First hole band in a continuum model of twisted bilayer WSe₂ at 4.5°, with a 40 meV bias

Take a moiré period of 4.2 nm and a mass of 0.43 mₑ, rounded so that a wave p = (h, j), in reciprocal vectors 60° apart, costs 264|p|² = 264(h² + hj + j²) meV. Summing over g = (1, 0), (−1, 1), (0, −1), and with illustrative couplings, one valley's holes see −22 Σ cos(g·r + 50°) + 20 in layer 1 and −22 Σ cos(g·r − 50°) − 20 in layer 2. Tunnelling out of layer 2 multiplies by −6 Σ exp(iq·r), over q = (−1/3, −1/3), (2/3, −1/3), (−1/3, 2/3). Bloch vector k has p = k + G + K in layer 1 and k + G − K in layer 2, with K = (1/3, 1/3). G is any reciprocal vector. With bands E₁(k) ≤ E₂(k) ≤ …, bound the first one's width W and the gap Δ = min E₂ − max E₁, and test whether the band is topological.

Bounds not marked as approximate are rounded outwards (lower ones down, upper ones up), scaled squared distances up and margins down. Percentages and bounds on W and Δ come from the printed numbers.

The potential is at least −62.5 and the tunnelling at most 18 in norm, so H ≥ 264|p|² − 80.5. Using that on the waves beyond a cutoff, in the Schur complement, gives a lower matrix to set against Ritz's. At Γ and ±K, combine each wave with its turns by 120°, which takes (1, 0) to (−1, 1), and by 240°, weighted by 1, ωᵐ and ω²ᵐ, with ω = exp(2πi/3). H conserves this rotation index m, and the waves with |p|² ≤ 1/3 give these small matrices:

k | m | layer: diagonal entry | size of coupling | lowest level ≤ | with more waves
Γ | 0 | 1: 88 + 20 − 22 cos 50° ≈ 93.86; 2: 88 − 20 − 22 cos 50° ≈ 53.86 | 12 | 50.6 | [48.9, 49.0]
Γ | 1 | 1: 88 + 20 − 22 cos 170° ≈ 129.67; 2: 88 − 20 − 22 cos 170° ≈ 89.67 | 6 | 88.8 | [86.0, 86.1]
Γ | 2 | 1: 88 + 20 − 22 cos 290° ≈ 100.48; 2: 88 − 20 − 22 cos 290° ≈ 60.48 | 6 | 59.6 | [58.9, 59.0]
K | 0 | 1: 88 + 20 − 22 cos 50° ≈ 93.86; 2: −20 | 6√3 | −20.9 | [−23.6, −23.5]
K | 1 | 1: 88 + 20 − 22 cos 290° ≈ 100.48 | – | 100.5 | [99.3, 99.4]
K | 2 | 1: 88 + 20 − 22 cos 170° ≈ 129.67 | – | 129.7 | [126.5, 126.6]
−K | 0 | 1: 20; 2: 88 − 20 − 22 cos 50° ≈ 53.86 | 6√3 | 17.1 | [14.3, 14.4]
−K | 1 | 2: 88 − 20 − 22 cos 290° ≈ 60.48 | – | 60.5 | [59.5, 59.6]
−K | 2 | 2: 88 − 20 − 22 cos 170° ≈ 89.67 | – | 89.7 | [86.9, 87.0]

In the whole zone |k| ≤ 1/√3, and one lower matrix serves for all levels below 95 if the omitted waves lie higher:

waves | omitted waves at least | upper − lower for E₁ and E₂ at the corners
24 | 264(√(13/3) − 1/√3)² − 80.5 ≈ 517 | up to about 0.19
42 | 264(√(19/3) − 1/√3)² − 80.5 ≈ 912 | up to about 0.00075

The rotations and a mirror with complex conjugation leave 1/6 of the zone, a triangle with corners Γ = (0, 0), K′ = (2/3, −1/3) and K = (1/3, 1/3) (K′ is equivalent to −K). Cut it into cells, and let μ ≤ E₁ be the lower matrix's least eigenvalue. For any point c, μ − 264|k − c|² is concave in k, so its least value at the corners bounds the whole cell. With rounded entries, four triangles give E₁ ≥ −24.8:

corners | μ there | c | 264 × squared distance to c | least difference
Γ, (1/3, −1/6), (1/6, 1/6) | 48.9, 26.8, −2.4 | (1/6, 1/6) | 22.0, 22.0, 0 | −2.4
(1/6, 1/6), (1/3, −1/6), K | −2.4, 26.8, −23.6 | (0.33, 0.27) | 14.4, 50.0, 1.2 | −24.8
(1/3, −1/6), (1/2, 0), K | 26.8, −2.8, −23.6 | (0.33, 0.27) | 50.0, 14.8, 1.2 | −24.8
(1/3, −1/6), K′, (1/2, 0) | 26.8, 14.3, −2.8 | (0.52, −0.04) | 19.7, 17.1, 0.4 | −3.2

From above, freeze each cell's lowest state at its centre. Its energy is convex in k, so the corners prove E₁ ≤ 57.7:

corners | frozen state's energy there
Γ, (1/6, −1/12), (1/6, 1/6) | 57.7, 42.3, 1.0
(1/6, −1/12), (1/3, −1/6), (1/6, 1/6) | 41.8, 35.9, 1.8
(1/6, 1/6), (1/3, −1/6), K | −2.1, 40.4, −22.6
(1/3, −1/6), K′, K | 37.3, 56.1, −16.3

E₂ is bounded from below like E₁, after adding to the lower matrix a large multiple of the projector on the centre's lowest state, which has rank one. Conversely, E₁ ≤ −23.576 at K, E₁ ≥ 48.985 at Γ and E₂ ≤ 29.352 at about (0.565, −0.130), found by the bisection below, so Δ ≤ −19.633 and W ≥ 72.561. The slack is the distance to that, as a share of it. Now bisect the worst cell repeatedly, each half keeping its parent's bound if that is better. Here the corner values and distances aren't rounded.

triangles, at most | min E₁ ≥ | max E₁ ≤ | min E₂ ≥ | W ≤ | slack | time
4 | −24.5 | 57.7 | 21.6 | 82.2 | 13% | 95 ms
16 | −23.578 | 49.006 | 29.098 | 72.584 | 0.032% | 0.4 s
64 | −23.578 | 49.006 | 29.350 | 72.584 | 0.032% | 1.0 s

So 72.561 ≤ W ≤ 72.584 and −19.656 ≤ Δ ≤ −19.633 meV. The bands overlap in energy, so these bounds don't show that band 1 is separate, or decide its Chern number.

As the phase varies from its 50°, these are the lowest state's m and the least margin by which it lies below the next:

phase | Γ | K | −K
10° | 0, by 33 | 0, by 109 | 0, by 35
40° | 0, by 16 | 0, by 113 | 0, by 38
70° | 2, by 4.3 | 0, by 115 | 0, by 37
100° | 2, by 23 | 0, by 108 | 0, by 29
130° | 2, by 30 | 0, by 107 | 0, by 28
160° | 2, by 13 | 0, by 112 | 0, by 33

So bands 1 and 2 touch at Γ between 40 and 70°.